Temple's bound for an excited level of H₆⁵⁺ as a piece of the face-centred cubic lattice

Nuclei 1–6, each of charge 1, are fixed at (0,0,1), (1,1,1), (2,1,0), (2,1,2), (3,1,1) and (4,2,1), in units of 2/√2. An electron in ℝ³, at distances r₁, …, r₆ from them, has H = −½Δ − 1/r₁ − … − 1/r₆ in atomic units. We enclose the lowest level E that transforms like x under C₂h, about the centroid, from a trial function's mean ⟨H⟩ and variance σ².

Bounds are rounded outwards (lower ones down, upper ones up), and gaps come from the printed numbers. Each basis's ⟨H⟩ and Eckart's numerator are rounded up, and ρ and Eckart's denominator down.

The point group C₂h makes the sites within {1,6}, {2,5} and {3,4} equivalent. The distances, which the sums use unrounded, are
site | to 1 | to 2 | to 3 | to 4 | to 5 | to 6 | others' charge/distance, summed
1 | 0 | 2 | 3.46 | 3.46 | 4.47 | 6.32 | 1.46
2 | 2 | 0 | 2 | 2 | 2.83 | 4.47 | 2.08
3 | 3.46 | 2 | 0 | 2.83 | 2 | 3.46 | 1.93

All trial functions below have E's symmetry. If ρ is at most the next level of that symmetry, then ⟨(H−E)(H−ρ)⟩ ≥ 0, so E ≥ ⟨H⟩ − σ²/(ρ − ⟨H⟩) once ⟨H⟩ < ρ. Birman–Schwinger with N Sturmian shells on each of the 6 sites and a bounded tail certifies these floors under the first three such levels:
N | lowest | second | third | time
2 | −3.63 | −3.52 | −2.54 | 20 ms
4 | −2.56 | −2.12 | −1.80 | 20 ms
6 | −2.42 | −1.89 | −1.68 | 40 ms
8 | −2.40 | −1.86 | −1.63 | 90 ms
12 | −2.39 | −1.85 | −1.61 | 1.4 s
13 | −2.382 | −1.845 | −1.606 | 1.9 s
So take ρ = −1.85.

As a first trial function u, add up
3e^(−rᵢ²) + e^(−6rᵢ²) for i = 1, and its negative for i = 6;
4e^(−0.2rᵢ²) + 10e^(−rᵢ²) + 4e^(−6rᵢ²) for i = 2, and its negative for i = 5.
With T = −½Δ and V = T − H, normalized u has ⟨T⟩ = 0.898, ⟨V⟩ = 3.235, ‖Tu‖² = 2.077, 2⟨Tu,Vu⟩ = 8.313 and ⟨V²⟩ = 12.108. So ⟨H⟩ is in [−2.338, −2.337] and σ² = ‖Hu‖² − ⟨H⟩² ≈ 2.077 − 8.313 + 12.108 − 5.462, from unrounded integrals, is at most 0.410, which gives E ≥ −2.338 − 0.410/0.487 ≥ −3.18.

Now give each site Gaussians with exponents 0.02×2.5ʲ, j = 0–32 for s, 0–16 for p, 0–7 for d and 2–5 for f, and keep their combinations of that symmetry; the interval integrals take 10 s. Temple uses the Ritz vector, and Lehmann's bound is Temple's maximized over the basis, which grows in j or in angular momentum, whichever gives the smaller σ². The split is the percentage of σ² within 0.08 of a site, from 0.08 to 0.8, and beyond 0.8 (uncertified).
basis | size | ⟨H⟩ | σ² ≤ | split | Temple | Lehmann | its gap/(−E)
s, j≤4 | 10 | −2.327 | 0.542 | 37/53/10 | −3.47 | −3.29 | 40%
s, j≤7 | 16 | −2.360 | 0.280 | 77/16/7 | −2.91 | −2.83 | 20%
s, j≤11 | 24 | −2.361 | 0.0806 | 57/17/26 | −2.52 | −2.51 | 6.3%
s, j≤16 | 34 | −2.3612 | 0.0393 | 13/34/53 | −2.439 | −2.431 | 2.9%
sp, j≤16 | 136 | −2.3784 | 0.00700 | 65/15/20 | −2.392 | −2.391 | 0.53%
sp, j≤21 | 146 | −2.37840 | 0.00313 | 22/33/45 | −2.3844 | −2.3828 | 0.18%
spd, j≤21 | 210 | −2.37870 | 0.000677 | 70/10/20 | −2.3800 | −2.3799 | 0.050%
spd, j≤26 | 220 | −2.378706 | 0.000256 | 20/27/53 | −2.37920 | −2.37913 | 0.018%
spdf, j≤26 | 268 | −2.378723 | 6.44×10⁻⁵ | 75/9/16 | −2.37885 | −2.37884 | 0.0049%
spdf, j≤32 | 280 | −2.3787235 | 2.03×10⁻⁵ | 19/29/52 | −2.378762 | −2.378755 | 0.0013%
In the last row Temple's bound is 2.03×10⁻⁵/0.529 ≈ 3.8×10⁻⁵ under ⟨H⟩, and beats the Sturmian floor −2.382.

Raising the top exponent from 12 to 477 divides σ² by 3.5 and lifts Temple's bound by 0.39, while the unrounded ⟨H⟩ moves by 0.0009. A missing cusp costs variance in proportion to (charge × ψ)² at the site. The best ψ has |ψ| = 0.18 at {1,6}, |ψ| = 0.49 at {2,5} and |ψ| < 0.0001 at {3,4}, which, counting every site, predicts shares of 12%, 88% and <1%; within 0.08 of the sites, the row s, j≤7 has 11%, 89% and <1%.

Leaving out some of the 280 functions moves the two unrounded bounds as follows:
left out | ⟨H⟩ rises by | Lehmann falls by
j>11 | 3.5×10⁻⁶ | 0.074
exponents up to 0.05 | 2.1×10⁻⁷ | 1.2×10⁻⁶
p | 0.0011 | 0.0087
d | 0.00019 | 0.0018
f | 1.7×10⁻⁵ | 0.00029
those on {1,6} | 0.0070 | 0.0064
those on {2,5} | 0.062 | 0.17
those on {3,4} | 0.00029 | 0.0047

The second level's floor from N = 2, −3.52, is under E itself and can't serve as ρ. With ρ = −2.12 from N = 4, Temple's last gap would be 7.8×10⁻⁵ in place of 3.8×10⁻⁵. Lehmann's method with two levels under ρ = −1.61 gives E ≥ −2.378746. Its floor for the second level of this symmetry, with the second Ritz value, puts that level in [−1.84203, −1.84172], which is [0.53669, 0.53703] above E. By Eckart's inequality, at most (⟨H⟩ − E)/(ρ − E) ≤ 2.3×10⁻⁵/0.528 ≤ 4.4×10⁻⁵ of the last Ritz vector's squared norm lies outside the true state. Altogether −2.378746 ≤ E ≤ −2.3787235.